Testing second-order perturbation theory for a quartic single well

(a) A particle on the line has H = −d²/dx² + V with V = x⁴/5 + 2x³/3 + x² (ħ²/2m = 1). E₀ is its lowest energy. Let C be the energy through second order in P = x⁴/5 + 2x³/3. First order is too high and the second-order term is negative, which suggests E₀ ≥ C. Prove or refute this.
(b) As in (a), with V = x⁴/3 + 2x³/3 + x² and P = x⁴/3 + 2x³/3.

Bounds are rounded outwards (lower ones down, upper ones up), and in the proof C is rounded towards E₀. Gaps and percentages come from the rounded numbers as printed.

(a) Without P the state is φ = e^(−x²/2), at energy 1. Averaging over the normalized φ², x is Gaussian with mean 0 and variance 1/2, so ⟨x⟩ = 0, ⟨x²⟩ = 1/2, ⟨x³⟩ = 0, ⟨x⁴⟩ = 3/4, ⟨x⁵⟩ = 0, ⟨x⁶⟩ = 15/8, ⟨x⁷⟩ = 0 and ⟨x⁸⟩ = 105/16. Then the first order is ⟨x⁴/5 + 2x³/3⟩ = 3/20. The correction gφ solves −g″ + 2xg′ = −x⁴/5 − 2x³/3 + 3/20, and matching powers gives g = −x⁴/40 − x³/9 − 3x²/40 − x/3. The second order is
  ⟨g(P − 3/20)⟩ = ⟨−x⁸/200 − 7x⁷/180 − 481x⁶/5400 − 7x⁵/60 − 1573x⁴/7200 + x³/60 + 9x²/800 + x/20⟩ = −21/640 − 481/2880 − 1573/9600 + 9/1600 = −1289/3600
so C = 1 + 3/20 − 1289/3600 = 2851/3600 < 0.792.

For real W(x), integrating ‖ψ′ + Wψ‖² by parts gives H = A†A + U, with A = d/dx + W and U = V + W′ − W². As A†A ≥ 0, E₀ ≥ inf U, and a number lies under U if the difference can be written with no negative term. With W = kx² + bx + a, U = (1/5 − k²)x⁴ + (2/3 − 2bk)x³ + (−2ak − b² + 1)x² + (2k − 2ab)x + b − a², and inf U is largest near a = 0.273, b = 0.947 and k = 0.192. For W = x²/5 + x + 3/10,
  W′ = 2x/5 + 1 and W² = x⁴/25 + 2x³/5 + 28x²/25 + 3x/5 + 9/100
  U = 4x⁴/25 + 4x³/15 − 3x²/25 − x/5 + 91/100
  U − 41/50 = 4x⁴/25 + 4x³/15 − 3x²/25 − x/5 + 9/100 = (4/25)(x² + 5x/6 − 3/4)² + 2x²/225 ≥ 0
so E₀ ≥ 41/50 = 0.82. That exceeds C, so the claim is true here.

Upper bound. The mean energy of any trial state is at least E₀. Take ψ = φ = e^(−(x + 1/3)²/2), so that ψ′/φ = −x − 1/3. Averaging over the normalized φ², x is Gaussian with mean −1/3 and variance 1/2, so ⟨x⟩ = −1/3, ⟨x²⟩ = 11/18, ⟨x³⟩ = −29/54 and ⟨x⁴⟩ = 355/324. Then
  kinetic = ⟨x² + 2x/3 + 1/9⟩ = 11/18 − 2/9 + 1/9 = 1/2
  potential = ⟨x⁴/5 + 2x³/3 + x²⟩ = 71/324 − 29/81 + 11/18 = 17/36
and E₀ ≤ 1/2 + 17/36 = 35/36 < 0.973.

So 0.820 ≤ E₀ ≤ 0.973, a gap of 16% of the zero-point energy. Numerically (uncertified) E₀ ≈ 0.9514. On the same scale the lower bound misses it by 14%, and the upper by 2.3%. C ≈ 0.7919 lies below the numerical E₀ by 17% of that scale.

(b) Without P the state is φ = e^(−x²/2), at energy 1. Averaging over the normalized φ², x is Gaussian with mean 0 and variance 1/2, so ⟨x⟩ = 0, ⟨x²⟩ = 1/2, ⟨x³⟩ = 0, ⟨x⁴⟩ = 3/4, ⟨x⁵⟩ = 0, ⟨x⁶⟩ = 15/8, ⟨x⁷⟩ = 0 and ⟨x⁸⟩ = 105/16. Then the first order is ⟨x⁴/3 + 2x³/3⟩ = 1/4. The correction gφ solves −g″ + 2xg′ = −x⁴/3 − 2x³/3 + 1/4, and matching powers gives g = −x⁴/24 − x³/9 − x²/8 − x/3. The second order is
  ⟨g(P − 1/4)⟩ = ⟨−x⁸/72 − 7x⁷/108 − 25x⁶/216 − 7x⁵/36 − 61x⁴/288 + x³/36 + x²/32 + x/12⟩ = −35/384 − 125/576 − 61/384 + 1/64 = −65/144
so C = 1 + 1/4 − 65/144 = 115/144 < 0.799.

With W = ax, U = x⁴/3 + 2x³/3 + (1 − a²)x² + a, and inf U is largest near a = 0.816. For W = 13x/16,
  W′ = 13/16 and W² = 169x²/256
  U = x⁴/3 + 2x³/3 + 87x²/256 + 13/16
  U − 13/16 = x⁴/3 + 2x³/3 + 87x²/256 = (1/3)x²(x + 1)² + 5x²/768 ≥ 0
so E₀ ≥ 13/16 > 0.812. That exceeds C, so the claim is true here.

Upper bound. Take ψ = φ = e^(−3(x + 1/4)²/5), so that ψ′/φ = −6x/5 − 3/10. Averaging over the normalized φ², x is Gaussian with mean −1/4 and variance 5/12, so ⟨x⟩ = −1/4, ⟨x²⟩ = 23/48, ⟨x³⟩ = −21/64 and ⟨x⁴⟩ = 523/768. Then
  kinetic = ⟨36x²/25 + 18x/25 + 9/100⟩ = 69/100 − 9/50 + 9/100 = 3/5
  potential = ⟨x⁴/3 + 2x³/3 + x²⟩ = 523/2304 − 7/32 + 23/48 = 1123/2304
and E₀ ≤ 3/5 + 1123/2304 = 12527/11520 < 1.088.

So 0.812 ≤ E₀ ≤ 1.088, a gap of 26% of the zero-point energy. Numerically (uncertified) E₀ ≈ 1.0765. On the same scale the lower bound misses it by 25%, and the upper by 1.1%. C ≈ 0.7986 lies below the numerical E₀ by 26% of that scale.